Enclosing the natural occupation numbers of CN⁺

CN⁺ has a bond of 1.17 Å, with z pointing from C to N. Ĥ is the Coulomb Hamiltonian of 8 electrons (4 more are frozen) in 8 orbitals: 3σ² 4σ² 1π⁴ of Hartree–Fock (RHF) in cc-pVTZ, and the 4 virtual combinations closest to the STO-3G space. Its rounded integrals define a finite-basis problem, not the continuum one. Energies are in mEh, with totals counted from E(RHF) = −91.641 Eh. The Fock levels are 3σ −1655 (58% on N), 4σ −986 (67% on N), 1π −913 (55% on N), 5σ −498 (71% on C), 2π −146 (55% on C) and 6σ 642 (54% on C). Percentages are uncertified weights of orbitals on atoms and, below, of vectors in excitations i → a of the RHF determinant (only the largest are listed).

ψ is the lowest of 492 ¹A₁ states (in C₂v), and n₁ ≥ … ≥ n₈ are the eigenvalues of its spin-summed one-electron density matrix. Given sharp floors L under its energy and β under the next level, bound them from the energies E and occupations of trial states φ: configuration interaction truncated by excitation rank. Bounds are rounded outwards. Widths are taken from the printed bounds; other table entries, intermediate steps and diagnostics use unrounded values.

As an exception, sums of occupations come from their rounded bounds. The margin (±) from Weyl's inequality is rounded up.

The second ¹A₁ level (40% 1π² → 5σ²), rounded down, is β = −60. A verified Cholesky factorization of Ĥ − β plus a rank-one term proves that only ψ lies below it (this step needs the whole matrix, and is not timed below). A converged Temple bound gives L ≈ −252.372. By Eckart, the angle between φ and ψ has sin²θ ≤ (E − L)/(β − L). Half of any orbital's occupation is a probability, sin²α, and no measurement separates two states by more than their angle, so α moves by at most θ. By min–max this holds for each n_k.

CISDTQ lies 4.4638 above L, so θ ≤ arcsin √(4.4638/192.372) ≈ 0.1530. Its n₅ = 0.3274 has α = 0.4166, so ψ's lies between 2 sin²(0.4166 − θ) and 2 sin²(0.4166 + θ), in [0.135, 0.582]. Its n₄ = 1.6665 has α = 1.1501, so ψ's lies between 2 sin²(1.1501 − θ) and 2 sin²(1.1501 + θ), in [1.411, 1.861]. Weyl's inequality with the trace distance gives only n₅ = 0.3274 ± 0.305. The last column divides by the uncertified true n₅ = 0.347.
φ | dimension | ms to find φ | E − L | θ ≤ | true θ (uncertified) | n₄ of φ | of ψ | n₅ of φ | of ψ | width/n₅
RHF | 1 | <0.1 | 252 | no bound | – | – | – | – | – | –
CISD | 51 | 0.8 | 46.3 | 0.513 | 0.22 | 1.8170 | [0.930, 2] | 0.1772 | [0, 1.060] | 3.1
CISDT | 159 | 3 | 34.1 | 0.435 | 0.16 | 1.7365 | [0.959, 2] | 0.2556 | [0, 1.029] | 3.0
CISDTQ | 333 | 10 | 4.46 | 0.153 | 0.044 | 1.6665 | [1.411, 1.861] | 0.3274 | [0.135, 0.582] | 1.3
CISDTQ5 | 441 | 19 | 1.39 | 0.0852 | 0.023 | 1.6512 | [1.513, 1.771] | 0.3430 | [0.224, 0.481] | 0.74
CISDTQ56 | 485 | 24 | 0.0889 | 0.0215 | 0.0045 | 1.6479 | [1.614, 1.681] | 0.3465 | [0.314, 0.380] | 0.19

With CISDTQ56's θ ≤ 0.0215:
occupation | φ's natural orbital | in φ | α | in ψ
n₁ | 99% 3σ | 1.9866 | 1.4890 | [1.978, 1.993]
n₂, n₃ | 100% 1π | 1.8972 | 1.3421 | [1.877, 1.916]
n₄ | 98% 4σ | 1.6479 | 1.1378 | [1.614, 1.681]
n₅ | 98% 5σ | 0.3465 | 0.4293 | [0.314, 0.380]
n₆, n₇ | 100% 2π | 0.1059 | 0.2322 | [0.087, 0.126]
n₈ | 100% 6σ | 0.0128 | 0.0801 | [0.006, 0.021]

The weak occupations, from n₅ on, add up to [0.49, 0.66], while 8 less the others gives [0.49, 0.66]. Between 0.02 and 1.98, a common rule for choosing active orbitals, lie n₂ to n₇, and n₁ and n₈ remain undecided. Lowering L by 0.1 would widen n₅ to [0.300, 0.396], by 1 to [0.240, 0.468] and by 10 to [0.082, 0.742].

Varying C–N, with new orbitals, CISDTQ56 gives:
C–N | E − L | β − L | θ ≤ | n₄ of φ | of ψ | n₅ of φ | of ψ
1.00 Å | 0.0416 | 173 | 0.0156 | 1.5461 (4σ) | [1.519, 1.572] | 0.4494 (5σ) | [0.423, 0.476]
1.17 Å | 0.0889 | 192 | 0.0215 | 1.6479 (4σ) | [1.614, 1.681] | 0.3465 (5σ) | [0.314, 0.380]
1.40 Å | 0.109 | 89 | 0.0350 | 1.7197 (4σ) | [1.669, 1.767] | 0.2808 (5σ) | [0.233, 0.332]
1.60 Å | 0.0840 | 20 | 0.0651 | 1.7297 (1π) | [1.634, 1.813] | 0.3015 (5σ) | [0.214, 0.401]
1.90 Å | 0.00713 | 10 | 0.0269 | 0.9379 (1π) | [0.884, 0.992] | 0.9379 (1π) | [0.884, 0.992]